Adsorbed layer on the stuffed kagome lattice, with a hard core, V₁′, V₂, ε_A and ε_B

The infinite stuffed kagome lattice consists of the integer points (x, y), of type A where x and y are both even and B elsewhere, with metric R² = x² + xy + y². Each site has an occupation n = 0 or 1, and H = Σ V nᵢnⱼ, counting each pair once, with couplings labelled by symmetry class. No two particles may form a pair of class 1. A particle also costs ε_A on type A and ε_B on type B. The particles model adatoms on the top (A) and bridge (B) sites of a close-packed layer, ignoring any lower symmetry of the substrate.

class | R² | example | pairs per site
1 | 1 | (0,0) to (1,0), A–B | 3/2
1′ | 1 | (1,0) to (0,1), B–B | 3/2
2 | 3 | (0,0) to (1,1), A–B | 3/2

Bound the least energy per site E₀ at each coverage θ from 0 to close packing, for (V₁′, V₂, ε_A, ε_B) = (8, −3, 6, 0), (8, −5, 3, 0), (4, −1, 0, 3), (20, 2, 19, 0), (5, 1, 0, 2) and (10, 3, 3, 0).

With spatial averages θ = ⟨n⟩ and P = ⟨nᵢnⱼ⟩, the energy per site is E = (3/2)V₁′P₁′ + (3/2)V₂P₂ + (1/4)ε_A θ_A + (3/4)ε_B θ_B. An inequality that holds in every state of a small cluster can be averaged over all the cluster's symmetry images. That makes it a linear constraint on these moments in any configuration, periodic or not. Below, a, b, c, … are the values on a cluster's sites, in order, and brackets give the classes of their pairs. Coexisting domains of two structures attain the chord between their points (θ, E). Kanamori's method proves a chord to be E₀ by writing E minus the chord as a sum of nonnegative terms. Overall θ = (θ_A + 3θ_B)/4.

For (8, −3, 6, 0), E = (3/2)θ_A + 12P₁′ − (9/2)P₂. A search of periodic cells suggests these structures, with moments (θ_A, θ_B, P₁′, P₂):
I: the empty lattice; (0, 0, 0, 0); θ = 0, E = 0
II: particles only where x − y ≡ 0 mod 3 (12-site √3×√3 cell); (1/3, 1/3, 0, 1/3); θ = 1/3, E = −1
III: particles only where y ≡ 1 mod 2 (4-site cell); (0, 2/3, 1/3, 0); θ = 1/2, E = 4
IV: vacancies on type A and particles on type B; (0, 1, 1, 0); θ = 3/4, E = 12

On the pair a (0,0), b (1,1) [types AB; in class 2], L₁ = ⟨b(1−a)⟩ = θ_B − P₂ ≥ 0.
On the sites of L₁, L₂ = ⟨a(1−b)⟩ = θ_A − P₂ ≥ 0.
Chord I–II is exact, as E + 3θ = (9/4)L₁ + (9/4)L₂ + 12P₁′ ≥ 0.
On the equilateral triangle a (0,0), b (1,0), c (0,1) [types ABB; ab, ac excluded; bc in class 1′], the integer N = a+b+c has ⟨N⟩ = θ_A + 2θ_B and ⟨N²⟩ = θ_A + 2θ_B + 2P₁′, so (N−1)(N−2) ≥ 0 gives L₃ = 1 − θ_A − 2θ_B + P₁′ ≥ 0.
On (1,0), (0,1), (1,1) [types BBB; all pairs in class 1′], (a+b+c−1)(a+b+c−2) ≥ 0 gives L₄ = 1 − 3θ_B + 3P₁′ ≥ 0.
Chord II–III is exact, as E − (30θ − 11) = (9/2)L₂ + (21/2)L₃ + (1/2)L₄ ≥ 0.
Chord III–IV is exact, as E − (32θ − 12) = (9/2)L₂ + 12L₃ + θ_A ≥ 0.
Also 3/4 − θ = (1/4)L₃ + (1/4)(1 − θ_B) + (1/4)(1 − P₁′), so IV is close-packed.

So at chemical potential μ the ground state has θ = 1/3 for −3 < μ < 30 and θ = 1/2 for 30 < μ < 32. A linear program at fixed θ also bounds E₀, starting from the range that the one-site moments leave each term alone (Fréchet's inequalities). The table gives its bound at the θ of II, III and IV as larger clusters are admitted, and the worst gap there, relative to |E| = 12 of IV.

θ | 1/3 | 1/2 | 3/4 | gap
each term alone (Fréchet) | −1 | −3/2 | 5/2 | 79%
plus L on ≤ 3 sites | −1 | 4 | 12 | 0

For (8, −5, 3, 0), E = (3/4)θ_A + 12P₁′ − (15/2)P₂. The candidates are:
I: θ = 0, E = 0
II: θ = 1/3, E = −9/4
IV: θ = 3/4, E = 12

Chord I–II is exact, as E + (27/4)θ = (81/16)L₁ + (39/16)L₂ + 12P₁′ ≥ 0.
On (0,0), (1,0), (1,1) [types ABB; ab excluded; bc in 1′; ac in 2], (a+b−c)(a+b−c−1) ≥ 0 gives L₅ = θ_B − P₁′ − P₂ ≥ 0.
Chord II–IV is exact, as E − ((171/5)θ − 273/20) = (117/20)L₂ + (273/20)L₃ + (33/20)L₅ ≥ 0.
So θ = 1/3 for −27/4 < μ < 171/5.

For (4, −1, 0, 3), E = (9/4)θ_B + 6P₁′ − (3/2)P₂. The candidates are:
I: θ = 0, E = 0
V: particles on type A and vacancies on type B; (1, 0, 0, 0); θ = 1/4, E = 0
II: θ = 1/3, E = 1/4
IV: θ = 3/4, E = 33/4

Chord I–V is exact, as E = (3/2)L₁ + (3/4)θ_B + 6P₁′ ≥ 0.
Chord V–II is exact, as E − (3θ − 3/4) = (3/2)L₁ + (3/4)L₃ + (21/4)P₁′ ≥ 0.
Chord II–IV is exact, as E − ((96/5)θ − 123/20) = (27/20)L₂ + (123/20)L₃ + (3/20)L₅ ≥ 0.
So θ = 1/4 for 0 < μ < 3 and θ = 1/3 for 3 < μ < 96/5.

For (20, 2, 19, 0), E = (19/4)θ_A + 30P₁′ + 3P₂. The candidates are:
I: θ = 0, E = 0
VI: particles only at (1,0), with periods (2,0), (0,2) (4-site cell); (0, 1/3, 0, 0); θ = 1/4, E = 0
II: θ = 1/3, E = 31/12
III: θ = 1/2, E = 10
IV: θ = 3/4, E = 30

Chord I–VI is exact, as E = (19/4)θ_A + 30P₁′ + 3P₂ ≥ 0.
On the rhombus a (0,0), b (1,0), c (0,1), d (1,1) [types ABBB; ab, ac excluded; bc, bd, cd in 1′; ad in 2], N = a+b+c+d has ⟨N⟩ = θ_A + 3θ_B and ⟨N²⟩ = θ_A + 3θ_B + 6P₁′ + 2P₂, so (N−1)(N−2) ≥ 0 gives L₆ = 1 − θ_A − 3θ_B + 3P₁′ + P₂ ≥ 0.
Chord VI–II is exact, as E − (31θ − 31/4) = (19/4)L₄ + 3L₆ + (27/4)P₁′ ≥ 0.
Chord II–III is exact, as E − ((89/2)θ − 49/4) = (27/8)L₃ + (47/8)L₄ + 3L₆ ≥ 0.
Chord III–IV is exact, as E − (80θ − 30) = 30L₃ + (59/4)θ_A + 3P₂ ≥ 0.
So θ = 1/4 for 0 < μ < 31, θ = 1/3 for 31 < μ < 89/2 and θ = 1/2 for 89/2 < μ < 80.

For (5, 1, 0, 2), E = (3/2)θ_B + (15/2)P₁′ + (3/2)P₂. The candidates are:
I: θ = 0, E = 0
V: θ = 1/4, E = 0
II: θ = 1/3, E = 1
III: θ = 1/2, E = 7/2
IV: θ = 3/4, E = 9

Chord I–V is exact, as E = (3/2)θ_B + (15/2)P₁′ + (3/2)P₂ ≥ 0.
Chord V–II is exact, as E − (12θ − 3) = (3/2)L₃ + (3/2)L₆ + (3/2)P₁′ ≥ 0.
Chord II–III is exact, as E − (15θ − 4) = (9/4)L₃ + (1/4)L₄ + (3/2)L₆ ≥ 0.
Chord III–IV is exact, as E − (22θ − 15/2) = (15/2)L₃ + 2θ_A + (3/2)P₂ ≥ 0.
So θ = 1/4 for 0 < μ < 12, θ = 1/3 for 12 < μ < 15 and θ = 1/2 for 15 < μ < 22.

For (10, 3, 3, 0), E = (3/4)θ_A + 15P₁′ + (9/2)P₂. The candidates are:
I: θ = 0, E = 0
VI: θ = 1/4, E = 0
III: θ = 1/2, E = 5
IV: θ = 3/4, E = 15

Chord I–VI is exact, as E = (3/4)θ_A + 15P₁′ + (9/2)P₂ ≥ 0.
Chord VI–III is exact, as E − (20θ − 5) = (3/4)L₄ + (17/4)L₆ + (1/4)P₂ ≥ 0.
Chord III–IV is exact, as E − (40θ − 15) = 15L₃ + (23/4)θ_A + (9/2)P₂ ≥ 0.
So θ = 1/4 for 0 < μ < 20 and θ = 1/2 for 20 < μ < 40.

The searches whose results were kept took 0.01 s, with candidate clusters and inequalities already listed.